Lower bounds from smaller clusters, for a negative biexciton with hole mass 1 and electron masses 2, 1 and 1 in a plane

Five point charges move in a continuous plane, with H = Σ pᵢ²/2mᵢ + Σᵢ<ⱼ qᵢqⱼ/rᵢⱼ and ħ = 1. Particles 1 to 5 have charges −1, +1, +1, −1, −1 and masses 2, 1, 1, 1, 1. E is the bottom of the spectrum, at zero total momentum, with identical particles symmetric in space. Labels such as 12 name groups of particles. Bound E by splitting H.

Bounds are rounded outwards (lower ones down, upper ones up). Gaps, and percentages of them, come from the printed numbers.

If H is split into pieces, E is at least the sum of their ground energies. An attraction −g/r with kinetic energy νk²/2, where the momentum k is conjugate to the separation, has the ground energy −2g²/ν. An isolated pair has ν = 1/mᵢ + 1/mⱼ:
attracting pairs | g | ν | energy alone
12, 13 | 1 | 1.5 | −4/3
24, 25, 34, 35 | 1 | 2 | −1

Drop the repulsions (14, 15, 23, 45) and divide each particle's kinetic energy equally among its attractions. Rounded down, the pairs get ν₁₂ = ν₁₃ = 7/12; ν₂₄ = ν₂₅ = ν₃₄ = ν₃₅ = 5/6, so E ≥ −2[2 × 1/(7/12) + 4 × 1/(5/6)] ≥ −16.4572. Better, particle 1 gives 0.5 to 12 and 0.5 to 13; 2 gives 0.5 to 12, 0.25 to 24 and 0.25 to 25; 3 gives 0.5 to 13, 0.25 to 34 and 0.25 to 35; 4 gives 0.5 to 24 and 0.5 to 34; 5 gives 0.5 to 25 and 0.5 to 35. Then ν₁₂ = ν₁₃ = ν₂₄ = ν₂₅ = ν₃₄ = ν₃₅ = 0.75, and E ≥ −2[6 × 1/0.75] = −16.0000.

At zero total momentum p₁ can be eliminated, and any combination Σcₙpₙ with cⱼ − cᵢ = 1 (and c₁ = 0) is conjugate to the separation of i and j. A semidefinite program picks
k₁₂ = p₂ + 0.34p₃ + 0.499p₄ + 0.499p₅, ν₁₂ = 1.029
k₁₃ = 0.34p₂ + p₃ + 0.499p₄ + 0.499p₅, ν₁₃ = 1.029
k₂₄ = −0.362p₂ + 0.115p₃ + 0.638p₄ − 0.004p₅, ν₂₄ = 1.21
k₂₅ = −0.362p₂ + 0.115p₃ − 0.004p₄ + 0.638p₅, ν₂₅ = 1.21
k₃₄ = 0.115p₂ − 0.362p₃ + 0.638p₄ − 0.004p₅, ν₃₄ = 1.21
k₃₅ = 0.115p₂ − 0.362p₃ − 0.004p₄ + 0.638p₅, ν₃₅ = 1.21
To three decimals, Σνk² is 1.497p₂² + 1.497p₃² + 1.498p₄² + 1.498p₅² + 0.996p₂·p₃ + 0.997p₂·p₄ + 0.997p₂·p₅ + 0.997p₃·p₄ + 0.997p₃·p₅ + p₄·p₅, and twice the kinetic energy is 1.5p₂² + 1.5p₃² + 1.5p₄² + 1.5p₅² + p₂·p₃ + p₂·p₄ + p₂·p₅ + p₃·p₄ + p₃·p₅ + p₄·p₅. Unrounded, the latter minus the former is positive semidefinite. So E ≥ −2[2 × 1/1.029 + 4 × 1/1.21] ≥ −10.4989.

A triple can also keep part of a repulsion. Each takes a positive part of the kinetic form, which fixes its three ν (rounded here, with their shares of the isolated values; the rest of each is spent in triples that lack that pair). Its energy is at least inf (hφ)/φ for its Hamiltonian h and any φ > 0 (Barta). Here log φ is a polynomial of 255 terms in compactified distances, and Bernstein expansions verify the infimum. With optimized shares:
123: potential −0.34/r₁₂ − 0.34/r₁₃ + 0.47/r₂₃, with ν₁₂ = 0.4436 (30%), ν₁₃ = 0.4436 (30%), ν₂₃ = 0.0612 (3.1%). Its pair 12 alone would have −0.5212, and the triple is above −0.52720.
124 (and likewise 125, 134, 135): potential −0.33/r₁₂ − 0.42/r₂₄ + 0.5/r₁₄, with ν₁₂ = 0.4387 (29%), ν₂₄ = 0.6780 (34%), ν₁₄ = 0.0979 (6.5%). Its pair 24 alone would have −0.5204, and the triple is above −0.52694.
245 (and likewise 345): potential −0.37/r₂₄ − 0.37/r₂₅ + 0.5/r₄₅, with ν₂₄ = 0.5736 (29%), ν₂₅ = 0.5736 (29%), ν₄₅ = 0.1218 (6.1%). Its pair 24 alone would have −0.4773, and the triple is above −0.48332.
234 (and likewise 235): potential −0.21/r₂₄ − 0.21/r₃₄ + 0.265/r₂₃, with ν₂₄ = 0.3886 (19%), ν₃₄ = 0.3886 (19%), ν₂₃ = 0.0155 (0.78%). Its pair 24 alone would have −0.2270, and the triple is above −0.25323.
So E ≥ −0.52720 − 4 × 0.52694 − 2 × 0.48332 − 2 × 0.25323 ≥ −4.1081.

From above, 300 correlated Gaussians give E ≤ −2.7847, in ball arithmetic. Relative to that energy:
pieces | E ≥ | gap | seconds
pairs, equal shares | −16.4572 | 491% | –
pairs, tuned shares | −16.0000 | 475% | –
pairs, mixed momenta | −10.4989 | 277% | 0.02
triples | −4.1081 | 48% | 130
Thus −4.1081 ≤ E ≤ −2.7847, from the row for triples. Triples close 83% of the gap that pairs leave.

The rest is uncertified. The triples' own trial energies add up to −4.0608, so up to about 3.6% of their gap comes from bounding them, and the rest from the splitting. With the repulsions dropped, the best triples would give about −10.0. In the Gaussian state the repulsion is 1.71 (14, 15), 1.03 (23) and 0.693 (45), or 45% of the pairs' gap of 7.7142. Each triple's mean in that state exceeds its bound. The last column is the loss, relative to |E|, of the best splitting without that triple and its copies.
triple | mean | excess, over all copies | loss without it
123 | −0.39359 | 0.13361 | 10%
124 (×4) | −0.37959 | 0.58940 | 76%
245 (×2) | −0.31544 | 0.33576 | 25%
234 (×2) | −0.12098 | 0.26450 | 15%

The relaxations' optimal ⟨1/r⟩, beside the Gaussian state's:
pairs | coupling | pairs' optimum | triples' optimum | Gaussians
12, 13 | −1 | 3.89 | 2.0 | 1.89
14, 15 | +1 | dropped | 0.62 | 0.853
23 | +1 | dropped | 0.69 | 1.03
24, 25, 34, 35 | −1 | 3.31 | 1.6 | 1.30
45 | +1 | dropped | 0.50 | 0.693